One- and two-photon Jaynes–Cummings model: lowest level of a sector

A doublet (σz = ±1, σ₊ = σ₋† = |↑⟩⟨↓|) couples to an untruncated oscillator a. In units of a's quantum,
H = a†a + 1.5σz + 0.3(a²σ₊ + a†²σ₋) + 0.2(aσ₊ + a†σ₋).
Enclose the lowest energy E among the states that H connects to |1,↓⟩ (one quantum).

Bounds are rounded outwards (lower ones down, upper ones up). Gaps, misses and percentage errors come from the printed numbers.

a²σ₊ annihilates |1,↓⟩, and aσ₊ and a†²σ₋ alternately generate |1,↓⟩, |0,↑⟩, |2,↓⟩, |1,↑⟩, |3,↓⟩, …. In this chain d(n) = ⟨n|H|n⟩ and β(n) = ⟨n−1|H|n⟩², counting sites from 0.
|j+1,↓⟩: d(2j) = (j+1) − 1.5 = j − 0.5, β(2j) = 0.09j(j+1).
|j,↑⟩: d(2j+1) = j + 1.5, β(2j+1) = 0.04(j+1).
Thus d = −0.5, 1.5, 0.5, 2.5, 1.5, 3.5, 2.5, 4.5, … and β = 0, 0.04, 0.18, 0.08, 0.54, 0.12, 1.08, 0.16, ….

For any weight q > 0, a link can lower the energy by at most qψ(n)² + (β/q)ψ(n−1)², by a completed square. So H ≥ diag R, with R(n) = d(n) − q(n) − β(n+1)/q(n+1) and q(0) = 0. The weights q(2j) = 0.5(j+1) and q(2j+1) = 0.8(j+1) give, for n ≥ 1,
R(2j) = j − 0.5 − 0.5(j+1) − 0.05 = 0.5j − 1.05,
R(2j+1) = j + 1.5 − 0.8(j+1) − 0.18(j+1) = 0.02j + 0.52.
So R = −0.55, 0.52, −0.55, 0.54, −0.05, … and E ≥ R(0) = −0.55.

Now keep sites 0 to 3 exact. For the tail, q(2j) = 0.4(j+1) and q(2j+1) = 0.4(j+1) give, for n ≥ 1,
R(2j) = j − 0.5 − 0.4(j+1) − 0.1 = 0.6j − 1,
R(2j+1) = j + 1.5 − 0.4(j+1) − 0.225(j+1) = 0.375j + 0.875.
Beyond site 3, R(n) ≥ R(4) = 0.2 ≥ x = −0.5219, so there the pivots of H − x, eliminated inwards by p(n) = d(n) − x − β(n+1)/p(n+1), are at least q(n). From q(4) = 1.2, rounding down:
p(3): 3.0219 − 0.54/1.2 → 2.5719
p(2): 1.0219 − 0.08/2.5719 → 0.9907
p(1): 2.0219 − 0.18/0.9907 → 1.8402
p(0): 0.0219 − 0.04/1.8402 → 0.0001
All are positive, so E ≥ −0.5219. The state ψ = (100, −11, 5) has Σψ² = 10146 and Σdψ² = −5000 + 181.5 + 12.5 = −4806, and the links subtract 2(1100√0.04 + 55√0.18) ≥ 486.6, so ⟨H⟩ ≤ (−4806 − 486.6)/10146 ≤ −0.5216.

The coupling lowers the level by S = d(0) − E ≈ 0.0217. Each row is a separate certificate, whose pivots keep more digits than the worked ones.
last site kept | lower (pivots) | upper (chain cut there) | gap/S | time
1 | −0.5223 | −0.5198 | 0.12 | 3 ms
2 | −0.52190 | −0.52167 | 0.011 | 3 ms
3 | −0.5217388 | −0.5217288 | 4.6e-4 | 3 ms
4 | −0.52173461 | −0.52173429 | 1.5e-5 | 3 ms
5 | −0.521734405 | −0.521734386 | 8.8e-7 | 3 ms

The bound −0.55 misses by 130% of S, of which 44% is ⟨R⟩ − R(0) and 56% the dropped squares. Uncertified, ⟨a†a⟩ ≈ 0.990 and ⟨σz⟩ ≈ −0.977.

Second-order perturbation theory about site 0 gives −0.5 − 0.04/2 ≈ −0.5200, which is too high by 8.0% of S. Fourth order adds (0.04/2²)(0.04/2 − 0.18/1) ≈ −0.0016, and the sum, −0.5216, is too high by 0.62% of S.

With the couplings scaled by λ, new round weights, and the miss and S taken from each row's upper bound:
λ | bound from the least R | E | its miss/S
0.25 | −0.50313 | [−0.50126, −0.50125] | 150%
0.5 | −0.51250 | [−0.50511, −0.50510] | 145%
1.5 | −0.6800 | [−0.5549, −0.5548] | 228%
2 | −1.100 | [−0.618, −0.617] | 413%
3 | −3.750 | [−1.361, −1.360] | 278%